Eight impenetrable particles of unequal masses

Point particles of masses 1, 1, 1, 3, 1, 3, 1 and 3 keep that order in a hard box of length 1. H = −Σ(1/mᵢ)∂ᵢ², and ψ vanishes at every contact, so this is a billiard in an 8-simplex. Bound its ground energy E, in units of π².

Bounds are rounded outwards (lower ones down, upper ones up). Percentages come from the printed bounds.

Equal masses m are free fermions with E = 204/m, and adding mass lowers E, so 68 ≤ E ≤ 204.

Let s₀, …, s₈ be the gaps. Their product φ is positive, and its local energy Hφ/φ, whose minimum is a lower bound (Barta), is 2/(s₀s₁) + 2/(s₁s₂) + 2/(s₂s₃) + 2/(3s₃s₄) + 2/(s₄s₅) + 2/(3s₅s₆) + 2/(s₆s₇) + 2/(3s₇s₈). Apply AM–GM with the weights (8, 5, 7, 3, 8, 3, 7, 5)/46. The resulting monomial is least at s = (8, 13, 12, 10, 11, 11, 10, 12, 5)/92, so π²E ≥ 8×46³/(5¹⁰·7¹⁴·8²⁴·9⁶·10²⁰·11²²·12²⁴·13¹³·15⁵)^(1/46), or E ≥ 89.89.

Dropping the kinetic energy of every (k + 1)-th particle turns it into a wall that may stand anywhere. A block between walls costs e/length², and by Hölder the blocks together cost at least (Σ∛e)³. Unequal blocks are triangles and tetrahedra, certified by finite elements. Their e and all cube roots are rounded down.

k | frozen particles | blocks' masses and e | cost
1 | 1, 3, 5, 7 | (1) 1; (3) 1/3; (3) 1/3; (3) 1/3 | (1 + 0.693 + 0.693 + 0.693)³ ≥ 29.18
1 | 2, 4, 6, 8 | (1) 1; (1) 1; (1) 1; (1) 1 | (1 + 1 + 1 + 1)³ ≥ 64.00
2 | 1, 4, 7 | (1, 1) 5; (1, 3) 3.111; (3) 1/3 | (1.709 + 1.459 + 0.693)³ ≥ 57.55
2 | 2, 5, 8 | (1) 1; (1, 3) 3.111; (3, 1) 3.111 | (1 + 1.459 + 1.459)³ ≥ 60.14
2 | 3, 6 | (1, 1) 5; (3, 1) 3.111; (1, 3) 3.111 | (1.709 + 1.459 + 1.459)³ ≥ 99.06
3 | 1, 5 | (1, 1, 3) 10.12; (3, 1, 3) 7.028 | (2.163 + 1.915)³ ≥ 67.81
3 | 2, 6 | (1) 1; (1, 3, 1) 10.83; (1, 3) 3.111 | (1 + 2.212 + 1.459)³ ≥ 101.9
3 | 3, 7 | (1, 1) 5; (3, 1, 3) 7.028; (3) 1/3 | (1.709 + 1.915 + 0.693)³ ≥ 80.45
3 | 4, 8 | (1, 1, 1) 14; (1, 3, 1) 10.83 | (2.410 + 2.212)³ ≥ 98.73

Each particle moves in k of its k + 1 rows, so E ≥ 29.18 + 64.00 ≥ 93.18, E ≥ (57.55 + 60.14 + 99.06)/2 ≥ 108.3 and E ≥ (67.81 + 101.9 + 80.45 + 98.73)/3 ≥ 116.2. From above, try Πsᵃ, with a power a for each gap.

gap | adjacent Σ1/m | a | Σ(1/m)/(2a − 1) | mean s
s₀ | 1 | 5/4 | 2/3 | 3.5/35.5 = 0.099
s₁ | 1 + 1 = 2 | 7/4 | 4/5 | 4.5/35.5 = 0.127
s₂ | 1 + 1 = 2 | 7/4 | 4/5 | 4.5/35.5 = 0.127
s₃ | 1 + 1/3 = 4/3 | 3/2 | 2/3 | 4/35.5 = 0.113
s₄ | 1/3 + 1 = 4/3 | 3/2 | 2/3 | 4/35.5 = 0.113
s₅ | 1 + 1/3 = 4/3 | 3/2 | 2/3 | 4/35.5 = 0.113
s₆ | 1/3 + 1 = 4/3 | 3/2 | 2/3 | 4/35.5 = 0.113
s₇ | 1 + 1/3 = 4/3 | 3/2 | 2/3 | 4/35.5 = 0.113
s₈ | 1/3 | 1 | 1/3 | 3/35.5 = 0.085

With Σ(2a + 1) = 35.5 and the fourth column's sum, Dirichlet's integral gives π²E ≤ 34.5×33.5×(89/15)/4. A polynomial factor improves on it:

degree | terms | E ≤ | excess over 116.2 | time
0 | 1 | 173.8 | 50% | 7 ms
1 | 9 | 172.4 | 48% | 7 ms
2 | 45 | 159.1 | 37% | 10 ms
3 | 165 | 155.7 | 34% | 50 ms

So 116.2 ≤ E ≤ 155.7, where the lower bound is that of k = 3. The last trial state has the mean gaps (0.102, 0.131, 0.131, 0.114, 0.113, 0.112, 0.112, 0.112, 0.073).